An electron around a charged core in a spherical shell with a Robin wall: local-energy bounds

In effective atomic units, H = −½∇² − 1/r acts in the 3D continuum region 1 < r < 3, with ∂ψ/∂r = −½ψ at r = 1 and ψ = 0 at r = 3. Bound E, the lowest level with ℓ = 0, from both sides. Levels are counted within that sector.

Bounds, including intermediate ones, are rounded outwards (lower ones down, upper ones up). Gaps and shortfalls come from the printed numbers.

Since −1/r ≥ −1, and the lowest level without it is at least 0.5144, E ≥ −0.4856.

Put r = 1 + 2x and write the radial function as f(x)/r. On 0 < x < 1,
  Hf = [−(1 + 2x)f″ − 8f]/(8 + 16x).
The boundary conditions are f′(0) = f(0) and f(1) = 0. If f > 0 inside, E lies between the extremes of the local energy e = Hf/f (Barta). For e to stay finite, f needs f″(1) = 0.

For f = a₀ + a₁x + a₂x² + a₃x³ that means a₀ − a₁ = 0, a₀ + a₁ + a₂ + a₃ = 0 and a₂ + 3a₃ = 0, so f = 1 + x − 3x² + x³ = (1 − x)(1 + 2x − x²). Then e = (−1 − 2x + 4x²)/(4 + 16x + 12x² − 8x³), which is least at x = 0 and greatest at x = 1, so −0.25 ≤ E ≤ 1/24.

Degree 4 allows:
  f = (1 − x)(6 + 12x − 9x² + 2x³) = 6 + 6x − 21x² + 11x³ − 2x⁴,
  f′ = 6 − 42x + 33x² − 8x³,
  f″ = −42 + 66x − 24x²,
  (8 + 16x)·Hf = −6 − 30x + 60x² − 40x³ + 16x⁴,
  e = (−3 − 18x + 12x² − 8x³)/(24 + 96x + 60x² − 64x³ + 16x⁴).
Expand both polynomials in x^j(1 − x)^(4 − j):
j | numerator | denominator | ratio
0 | −3 | 24 | −0.1250
1 | −30 | 192 | −0.1563
2 | −60 | 492 | −0.1220
3 | −50 | 440 | −0.1136
4 | −17 | 132 | −0.1288
The denominators are positive, so f has no other zero and e is a weighted mean of the ratios. Rows 1 and 3 prove −0.1563 ≤ E ≤ −0.1136. Subdivision sharpens that to −0.1381 ≤ E ≤ −0.1216, with e least near x = 0.14.

Degree 9 does better:
  f = (1 − x)(67 + 134x − 99x² + 3x³ + 43x⁴ − 47x⁵ + 31x⁶ − 12x⁷ + 2x⁸) = 67 + 67x − 233x² + 102x³ + 40x⁴ − 90x⁵ + 78x⁶ − 43x⁷ + 14x⁸ − 2x⁹,
  f′ = 67 − 466x + 306x² + 160x³ − 450x⁴ + 468x⁵ − 301x⁶ + 112x⁷ − 18x⁸,
  f″ = −466 + 612x + 480x² − 1800x³ + 2340x⁴ − 1806x⁵ + 784x⁶ − 144x⁷,
  (8 + 16x)·Hf = −70 − 216x + 160x² + 24x³ + 940x⁴ − 2154x⁵ + 2204x⁶ − 1080x⁷ + 176x⁸ + 16x⁹,
  e = (−35 − 143x − 63x² − 51x³ + 419x⁴ − 658x⁵ + 444x⁶ − 96x⁷ − 8x⁸)/(268 + 1072x + 676x² − 780x³ + 196x⁴ + 156x⁵ − 252x⁶ + 200x⁷ − 88x⁸ + 16x⁹).
Expand both polynomials in x^j(1 − x)^(9 − j):
j | numerator | denominator | ratio
0 | −35 | 268 | −0.13060
1 | −458 | 3484 | −0.13146
2 | −2467 | 18900 | −0.13053
3 | −7436 | 56480 | −0.13166
4 | −13628 | 103512 | −0.13166
5 | −15953 | 121904 | −0.13087
6 | −12171 | 92936 | −0.13096
7 | −5874 | 44500 | −0.13200
8 | −1611 | 12200 | −0.13205
9 | −191 | 1464 | −0.13046
Rows 8 and 9 prove −0.13205 ≤ E ≤ −0.13046. Subdivision sharpens that to −0.13156 ≤ E ≤ −0.13046, with e least near x = 0.80.

The next level in the sector is Δ ≈ 2.57 higher. Polynomials fitted to flatten e about a numerical solution's energy, checked exactly, give:
degree | lower | upper | gap/Δ | seconds
5 | −0.137 | −0.122 | 0.0058 | 0.007
7 | −0.1318 | −0.1305 | 5.1e-4 | 0.01
9 | −0.131222 | −0.131151 | 2.8e-5 | 0.01
11 | −0.1311895 | −0.1311848 | 1.8e-6 | 0.02
14 | −0.131187232 | −0.131187149 | 3.2e-8 | 0.03

At E ≈ −0.1312 the eigenfunction's series begins 1 + x − 3.48x² + 1.51x³ + 0.680x⁴ − 1.70x⁵, and f/67 begins 1 + x − 3.48x² + 1.52x³ + 0.597x⁴ − 1.34x⁵. The printed f of degree 9 has ⟨r⟩ ≈ 1.624, against 1.624 for the eigenfunction (both uncertified). Its bounds are 4.3e-4 Δ apart, while its mean energy is only 3.5e-9 Δ above E (from unrounded values). The comparison bound falls short of the best upper bound by 0.14 Δ (potential's minimum).

The sector's lowest level of H + g/r is concave in g, with slope ⟨1/r⟩. Local-energy bounds put it above −0.06582 at g = 0.1, above −0.19674 at g = −0.1 and below −0.13118 at g = 0. The two chords give 0.6536 ≤ ⟨1/r⟩ ≤ 0.6556.